A lower bound from overlapping impurity models for an 11-site piece of the triangular lattice in the Hubbard model

The sites, with one orbital each, lie on a triangular grid:

   1
 2   3   4   5
       6   7   8   9
                10  11

The 17 nearest-neighbour bonds are 1–2–3–4–5, 6–7–8–9–10–11, 1–3, 3–6, 4–6, 4–7, 5–7, 5–8, 8–10 and 9–11. The Hamiltonian is H = −t Σ hᵢⱼ + U Σ nᵢ↑nᵢ↓, where hᵢⱼ = Σσ (c†ᵢσ cⱼσ + h.c.) hops along a bond. Here t = 1 and U = 3, so energies are in units of t.

We bound E₀, the lowest energy of this finite lattice model with 11 electrons, by writing H as small impurity models plus free electrons.

Bounds are rounded outwards (lower ones down, upper ones up). Gaps and their percentages come from the printed numbers.

The one-electron levels are −3.385, −2.569, −1.830, −0.609, 0.368, 0.749, 1 (twice), 1.453, 1.685 and 2.139, so 11 free electrons leave an open shell, with one in the orbital at 0.749. The best determinant found gives −7.452 and a Lanczos vector of spin 1/2 over 213,444 determinants gives E₀ ≤ −8.498. The difference, 1.046, serves as the correlation energy.

Let P be the spin-summed density matrix of free electrons at a temperature τ. For τ = 2, the best of seven tried for single sites, the chemical potential is 0.07 and the occupations, each rounded from its full value, are 1.70, 1.58, 1.44, 1.17, 0.93, 0.83, 0.77 (×2), 0.67, 0.62 and 0.52. In P, site i is tied to just one other orbital, its bath fᵢ ∝ Σ Pᵢⱼcⱼ over j ≠ i. Since 3n↑n↓ = 1.5(n − 1)² + 1.5(n − 1), we take from H, for each site, the two-orbital piece 1.5(nᵢ − 1)² − vΣσ(c†ᵢσfᵢσ + h.c.) + a(nᵢ − 1) + b(Σσ f†ᵢσfᵢσ − 1), with fᵢ normalized. What remains has no interaction, and the lowest energies of all the parts add up to a lower bound, although the fᵢ overlap. A piece's lowest energy is taken over all electron numbers. Below, fᵢ is row i of 100P, rounded and without its smallest entries, for the first of the equivalent sites; v, a and b are tuned; and the slack is the piece's mean in the symmetry-averaged trial state less its bound.

sites | fᵢ ∝ | v | a | b | energy ≥ | slack
1, 2 | 24c₂ + 23c₃ | 0.56 | −0.28 | −0.43 | −0.6022 | 0.098
3 | 23c₁ + 23c₂ + 22c₄ + 22c₆ | 0.61 | −0.22 | −0.49 | −0.6901 | 0.159
4 | 22c₃ + 22c₅ + 22c₆ + 21c₇ | 0.63 | −0.37 | −0.5 | −0.7182 | 0.134
5 | 22c₄ + 22c₇ + 22c₈ − 2c₆ | 0.57 | −0.48 | −0.41 | −0.6152 | 0.133
6 | 22c₃ + 22c₄ + 22c₇ − 2c₅ | 0.62 | −0.5 | −0.47 | −0.6993 | 0.129
7 | 22c₅ + 22c₆ + 22c₈ + 21c₄ | 0.56 | −0.21 | −0.44 | −0.6055 | 0.162
8 | 22c₅ + 22c₇ + 22c₉ + 22c₁₀ | 0.67 | −0.42 | −0.55 | −0.7901 | 0.156
9, 10 | 23c₁₀ + 23c₁₁ + 22c₈ | 0.58 | −0.21 | −0.46 | −0.6381 | 0.086
11 | 23c₉ + 23c₁₀ | 0.49 | −0.48 | −0.33 | −0.4892 | 0.138

The 11 pieces add up to at least −7.0882. H's one-body matrix less theirs has eigenvalues e = 0.211, 0.303, 0.494, 0.638, 0.686, 0.688, 0.690, 0.696, 1.156, 1.346 and 1.722, and the remainder is Σ e(n − 1) over those orbitals. With 11 electrons Σ e(n − 1) is at least −3.279, so E₀ ≥ −3.279 − 7.0882 = −10.3672. The 11 pieces' slacks add up to 1.379, which is 74% of the 1.8692 between this and the upper bound.

With P unrounded, τ sets how far the baths reach. A piece can also be a bond with its baths (orthogonalized to it and each other), any one-body terms and tuned shares of U. Each bound is found and verified in about 0.2 s for sites and 1 s for bonds, and gaps are shares of the correlation energy.

τ | neighbours' share of Σ Pᵢⱼ², i ≠ j | E₀ ≥ from 11 sites | gap | E₀ ≥ from 17 bonds | gap
0.1 | 81% | −11.157 | 254% | −9.676 | 113%
0.2 | 84% | −10.826 | 223% | −9.655 | 111%
0.3 | 87% | −10.641 | 205% | −9.634 | 109%
0.5 | 92% | −10.547 | 196% | −9.542 | 100%
0.7 | 95% | −10.382 | 180% | −9.454 | 91%
1 | 98% | −10.253 | 168% | −9.397 | 86%
2 | 99.8% | −10.251 | 168% | −9.432 | 89%

Without baths, the bounds and gaps are −14.762 (599%) for sites, −13.751 (502%) for bonds, −11.033 (242%) for triples and −9.769 (122%) for connected sets of four. At best, −9.397 ≤ E₀ ≤ −8.498. At other U, the best of those temperatures give:

U | best determinant | E₀ ≤ | τ | E₀ ≥ from sites | gap | τ | E₀ ≥ from bonds | gap
0.5 | −13.8861 | −13.9248 | 0.2 | −14.1959 | 701% | 0.1 | −14.0210 | 249%
1 | −12.481 | −12.638 | 0.7 | −13.220 | 371% | 0.1 | −12.891 | 161%
2 | −9.762 | −10.352 | 1 | −11.545 | 202% | 1 | −10.947 | 101%
4 | −5.913 | −7.072 | 2 | −9.211 | 185% | 2 | −8.136 | 92%
8 | −3.172 | −4.070 | 2 | −6.535 | 274% | 2 | −5.042 | 108%